Weighted clusters for the spin-1/2 Heisenberg model in a field on the J₁–J₂ kagome lattice, J = (1, 0.8), h = 3.5

Spins 1/2 sit on the infinite J₁–J₂ kagome lattice. Its 2D cell has three sites (A1 to A3), and A2(1,−1) is A2 shifted by (1,−1) cells. Each cell's twelve bonds form two symmetry classes:
class 1, J₁ = 1: A1–A2, A1–A2(1,−1), A1–A3, A1–A3(0,−1), A2–A3, A2–A3(−1,0) (first neighbours, making a connected net)
class 2, J₂ = 0.8: A1–A2(1,0), A1–A2(0,−1), A1–A3(−1,0), A1–A3(1,−1), A2–A3(0,−1), A2–A3(−1,1) (second neighbours, making separate nets)
H = Σ J Sᵢ·Sⱼ − h Σ Sᶻᵢ counts each bond once, with h = 3.5 and ħ = 1. Bound the ground-state energy per site, e.

Bounds are rounded outwards (lower ones down, upper ones up), and a tiny safety margin can shift even round values. Gaps and percentages come from the printed numbers.

Let c₁, c₂ be the means of ⟨S·S⟩ over each class and m that of ⟨Sᶻ⟩ over the sites. Then e = 2c₁ + 1.6 c₂ − 3.5 m. Let each bond take the field (35/72)|J| from each end. One bond splits by its total Sᶻ, with levels −0.75, 0.25, −17/72, 53/72 in class 1; −0.6, 0.2, −17/90, 53/90 in class 2. Term by term, e ≥ −2 × 0.75 − 2 × 0.6 = −2.7000.

Any state bounds e from above. These repeat a unit along the given cell vectors, perhaps with commuting or disjoint gates on top, so that interval arithmetic can evaluate them on the infinite lattice.
optimized unit | repeated by | e ≤
three unentangled spins | (1,0) (0,1) | −1.0171
three spins with 12 commuting gates exp(−iθSᶻSᶻ), one a bond, in local axes | (1,0) (0,1) | −1.0727
one 15-site cluster | (2,−3) (1,1) | −1.0622
two 12-site clusters joined by five 4-site gates | (2,−2) (1,3) | −1.0769

For Anderson's cluster bound, spread one cell's total couplings, 6 for c₁, 4.8 for c₂ and −10.5 for m, over the matching terms in a cluster, to make an operator W. Averaged over its symmetry copies, ⟨W⟩ = 3e in the ground state, so e ≥ λ/3 for its lowest eigenvalue λ. The weights can be tuned, and other terms added with weights that cancel over equivalent places, since neither changes that average. These are six of 50 clusters tried with tuned weights, each the best trade-off of bound and simplicity in its size range, except IV, picked as a weaker contrast:
I, a triangle with two of its 13 neighbours: A1, A3, A2(1,0), A1(1,0), A2(1,−1)
II, a class-1 bond with five of its eleven neighbours: A1, A2, A3, A3(−1,0), A3(0,−1), A1(−1,0), A2(0,−1)
III, a class-1 triangle with six of its twelve neighbours: A1, A2, A3, A1(0,1), A3(0,−1), A2(1,0), A2(1,−1), A1(1,0), A3(1,−1)
IV, a class-2 triangle with six of its 15 neighbours: A1, A2(1,0), A3(1,−1), A2, A1(0,1), A3(1,0), A3(0,−1), A1(1,−1), A2(2,−1)
V, a class-2 triangle with nine of its 15 neighbours: A1, A2(1,0), A3(1,−1), A3, A1(1,0), A2(1,−1), A2, A1(0,1), A3(1,0), A3(0,−1), A1(1,−1), A2(2,−1)
VI, a triangle with nine of its 13 neighbours and two further sites: A1, A3, A2(1,0), A3(1,−1), A1(1,0), A2(1,−1), A2, A1(0,1), A3(1,0), A3(0,−1), A2(0,1), A1(−1,1), A1(1,−1), A2(2,−1)

The table has certified lower bounds on e, with the number of free weights in brackets. The gap is from a row's best bound to the best trial state's energy, relative to that energy's magnitude, 1.0769.
cluster | sites | bonds by class | equal weights | tuned weights | added pair terms | added three-site terms | gap | seconds
I | 5 | 4+4 | −1.2827 | −1.2583 (5) | −1.2410 (11) | −1.2302 (24) | 14% | 0.2
II | 7 | 8+6 | −1.2878 | −1.1785 (9) | −1.1749 (23) | −1.1686 (56) | 8.5% | 0.7
III | 9 | 12+8 | −1.2588 | −1.1603 (13) | −1.1542 (41) | −1.1475 (151) | 6.6% | 4
IV | 9 | 6+9 | −1.4544 | −1.3294 (3) | −1.2890 (7) | −1.2836 (16) | 19% | 1
V | 12 | 18+12 | −1.1780 | −1.1465 (3) | −1.1465 (7) | −1.1417 (16) | 6.0% | 5
VI | 14 | 20+15 | −1.2293 | −1.1364 (25) | −1.1257 (101) | not run | 4.5% | 54
On VI, tuned weights close 61% of the gap from −1.2293 and added pair terms 7.0%. The 7 sites of II beat the 9 of IV by 0.115.

Number the sites of V from 1 to 12. Each row's terms share its weight evenly.
for | terms | equal weight | mean in a ground state of that W | tuned weight
c₁ | 1–4, 1–6, 2–4, 2–5, 3–5, 3–6 | 2 | −0.042 | 3.6
c₁ | 1–7, 1–10, 2–8, 2–9, 3–11, 3–12, 4–7, 4–8, 5–9, 5–12, 6–10, 6–11 | 4 | −0.084 | 2.4
c₂ | 1–2, 1–3, 2–3, 4–5, 4–6, 5–6 | 2.4 | −0.153 | 4.4
c₂ | 7–8, 7–10, 8–9, 9–12, 10–11, 11–12 | 2.4 | −0.051 | 0.4
m | 1, 2, 3, 4, 5, 6 | −5.25 | 0.204 | −9
m | 7, 8, 9, 10, 11, 12 | −5.25 | 0.296 | −1.5
Equal weights let m be 0.204 on site 1 but 0.296 on the equivalent site 7. Tuning gives these two terms the weights −1.5 and −0.25, and both means become 0.250 in a mixture of the tuned W's lowest states. For total Sᶻ = 1, 2, 3, 4, 5, W's lowest levels are −3.2147, −3.3793, −3.4397, −3.4273, −3.2650, and no other sector goes below the least of them. With these rounded weights, interval Cholesky factorization proves W ≥ −3.4397, so e ≥ −1.1466. The table's −1.1465 comes from a separate certificate, with the weights tuned to seven decimals.

The best lower bound is the table's entry for VI with added pair terms, whose certificate isn't printed. So −1.1257 ≤ e ≤ −1.0769, which is 0.0598 to 0.1086 below the unentangled state's −1.0171. Diagonalizing 12 sites with periods (2,0) (0,2) gives an uncertified −1.1016.
uncertified mean | optimum of cluster VI | best trial state | difference × coefficient in e
c₁ | −0.0508 | −0.0360 | 0.0296
c₂ | −0.0651 | −0.0177 | 0.0758
m | 0.2628 | 0.2791 | −0.0571
The last column adds up to 0.0483, which differs from cluster VI's gap of 0.0488 owing to rounding.

Retuning cluster V, without added terms, at other values of h gives these bounds, beside its uncertified means:
h | e ≥ | c₁ | c₂ | m
0.5 | −0.7300 | −0.19 | −0.22 | 0.01
1.5 | −0.7891 | −0.16 | −0.21 | 0.09
2.5 | −0.9432 | −0.11 | −0.19 | 0.17
4.5 | −1.4493 | 0.02 | 0.01 | 0.33
5.5 | −1.8501 | 0.25 | 0.25 | 0.50
7.5 | −2.8501 | 0.25 | 0.25 | 0.50
Used as a trial state at another h, the original ground state has energy e + (−m)(h − 3.5), which can't be below that row's bound. Since e ≤ −1.0769, h = 4.5 gives m ≤ (−1.4493 + 1.0769)/(−1) ≤ 0.373 and h = 1.5 gives m ≥ (−0.7891 + 1.0769)/2 ≥ 0.143.